Traces of powers of H for seven Pauli strings on four qubits

Each site has a spin ½ with Pauli matrices X, Y, Z, and a string is a product of these. From symmetries and four moments of the spectrum, bound the lowest eigenvalue E₀ of
  (a) H = −2X₁ − 2Z₁X₃ + 2Z₂Z₃ + X₃X₄ + Y₁Z₂Z₄ + Y₁X₃Z₄ + 2X₂Z₃Z₄
  (b) H = −X₁ − Z₁X₃ − Z₂Z₃ + X₃X₄ + Y₁Z₂Z₄ + Y₁X₃Z₄ − X₂Z₃Z₄

Bounds are rounded outwards (lower ones down, upper ones up). Percentages come from the rounded numbers as printed.

(a) Let τ be the trace divided by 16, which picks out the constant term. Then τ(H) = 0 and τ(H²) = 4 + 4 + 4 + 1 + 1 + 1 + 4 = 19. The commuting pairs give
  2(−2X₁)(2Z₂Z₃) = −8X₁Z₂Z₃
  2(−2X₁)(X₃X₄) = −4X₁X₃X₄
  2(−2X₁)(2X₂Z₃Z₄) = −8X₁X₂Z₃Z₄
  2(−2Z₁X₃)(X₃X₄) = −4Z₁X₄
  2(2Z₂Z₃)(Y₁Z₂Z₄) = 4Y₁Z₃Z₄
  2(X₃X₄)(2X₂Z₃Z₄) = −4X₂Y₃Y₄
  2(Y₁Z₂Z₄)(Y₁X₃Z₄) = 2Z₂X₃
so H² = 19 − 8X₁Z₂Z₃ − 4X₁X₃X₄ − 8X₁X₂Z₃Z₄ − 4Z₁X₄ + 4Y₁Z₃Z₄ − 4X₂Y₃Y₄ + 2Z₂X₃. Pairing equal strings, τ(H³) = 0 and τ(H⁴) = 19² + 8² + 4² + 8² + 4² + 4² + 4² + 2² = 557.

By Samuelson's inequality, a value taken by a fraction w of a list is within √(variance·(1/w − 1)) of its mean. With w = 1/16, E₀ ≥ −√(19·15) = −√285 ≥ −16.8820.

The string Z₁X₂Z₃X₄ anticommutes with every term, so −E₀ is a level of equal multiplicity, and E₀² fills at least 1/8 of the spectrum of H². For H², the variance is τ(H⁴) − τ(H²)². Here the mean is 19 and the variance is 557 − 361 = 196. So E₀² ≤ 19 + √(196·7) = 19 + 14√7, and E₀ ≥ −7.4861.

The best mixed state proportional to (H − b)² has as its energy the lower root of τ(H²)x² − τ(H³)x − τ(H²)². From 19x² − 361 = 0, E₀ ≤ −√19 ≤ −4.3588. To do better, start from the uniform mixture with X₁ = 1, X₃X₄ = X₂Z₃Z₄ = −1. With c = cos θ and s = sin θ, U = exp(iθG/2) has U†PU = cP + i·sPG if P anticommutes with G. Apply U in turn for
  G = Y₂Z₄, c₁ = 4/5, s₁ = 3/5
  G = Y₁X₃, c₂ = 12/13, s₂ = 5/13
  G = Z₁Z₂Z₄, c₃ = 40/41, s₃ = 9/41
  G = Z₁X₃Z₄, c₄ = 40/41, s₄ = 9/41
Only products of the fixed strings have nonzero means in the starting state, so ⟨X₁⟩ = c₂c₃c₄ = 19200/21853, ⟨Z₁X₃⟩ = s₂ = 5/13, ⟨Z₂Z₃⟩ = −s₁c₂c₄ = −288/533, ⟨X₃X₄⟩ = −c₁c₃c₄ = −1280/1681, ⟨Y₁Z₂Z₄⟩ = −c₂s₃c₄ = −4320/21853, ⟨Y₁X₃Z₄⟩ = −c₂c₃s₄ = −4320/21853, ⟨X₂Z₃Z₄⟩ = −c₁c₂c₃c₄ = −15360/21853. This gives ⟨H⟩ = −2·(19200/21853) − 2·(5/13) + 2·(−288/533) − 1280/1681 − 4320/21853 − 4320/21853 + 2·(−15360/21853) ≤ −6.1696.

Hence −7.4861 ≤ E₀ ≤ −6.1696, a gap of 21% of the trial energy's depth below the spectrum's mean (at 0). Numerically (uncertified) E₀ ≈ −6.3598, so the lower bound has 86% of the slack.

(b) Here τ(H²) = 1 + 1 + 1 + 1 + 1 + 1 + 1 = 7. The commuting pairs give
  2(−X₁)(−Z₂Z₃) = 2X₁Z₂Z₃
  2(−X₁)(X₃X₄) = −2X₁X₃X₄
  2(−X₁)(−X₂Z₃Z₄) = 2X₁X₂Z₃Z₄
  2(−Z₁X₃)(X₃X₄) = −2Z₁X₄
  2(−Z₂Z₃)(Y₁Z₂Z₄) = −2Y₁Z₃Z₄
  2(X₃X₄)(−X₂Z₃Z₄) = 2X₂Y₃Y₄
  2(Y₁Z₂Z₄)(Y₁X₃Z₄) = 2Z₂X₃
so H² = 7 + 2X₁Z₂Z₃ − 2X₁X₃X₄ + 2X₁X₂Z₃Z₄ − 2Z₁X₄ − 2Y₁Z₃Z₄ + 2X₂Y₃Y₄ + 2Z₂X₃. Pairing equal strings, τ(H³) = 0 and τ(H⁴) = 7² + 2² + 2² + 2² + 2² + 2² + 2² + 2² = 77.

With w = 1/16, E₀ ≥ −√(7·15) = −√105 ≥ −10.2470.

The string Z₁X₂Z₃X₄ anticommutes with every term, so E₀² fills at least 1/8 of the spectrum of H². Here the mean is 7 and the variance is 77 − 49 = 28. So E₀² ≤ 7 + √(28·7) = 21, and E₀ ≥ −√21 ≥ −4.5826.

From 7x² − 49 = 0, E₀ ≤ −√7 ≤ −2.6457. To do better, start from the uniform mixture with X₁ = X₂Z₃Z₄ = 1, X₃X₄ = −1. Apply U in turn for
  G = Y₁X₃, c₁ = 15/17, s₁ = 8/17
  G = Z₂Y₃X₄, c₂ = 12/13, s₂ = −5/13
  G = Z₁Z₂Z₄, c₃ = 24/25, s₃ = 7/25
  G = Y₁Y₄, c₄ = 24/25, s₄ = 7/25
Then ⟨X₁⟩ = c₁c₃c₄ = 1728/2125, ⟨Z₁X₃⟩ = s₁c₂c₄ = 2304/5525, ⟨Z₂Z₃⟩ = −s₂ = 5/13, ⟨X₃X₄⟩ = −c₂c₃c₄ = −6912/8125, ⟨Y₁Z₂Z₄⟩ = −c₁s₃c₄ = −504/2125, ⟨Y₁X₃Z₄⟩ = −c₂c₃s₄ = −2016/8125, ⟨X₂Z₃Z₄⟩ = c₁c₂c₃c₄ = 20736/27625. This gives ⟨H⟩ = −1728/2125 − 2304/5525 − 5/13 − 6912/8125 − 504/2125 − 2016/8125 − 20736/27625 ≤ −3.7014.

Hence −4.5826 ≤ E₀ ≤ −3.7014, a gap of 24% of the trial energy's depth below the spectrum's mean (at 0). Numerically E₀ ≈ −4.0123, so the lower bound has 65% of the slack.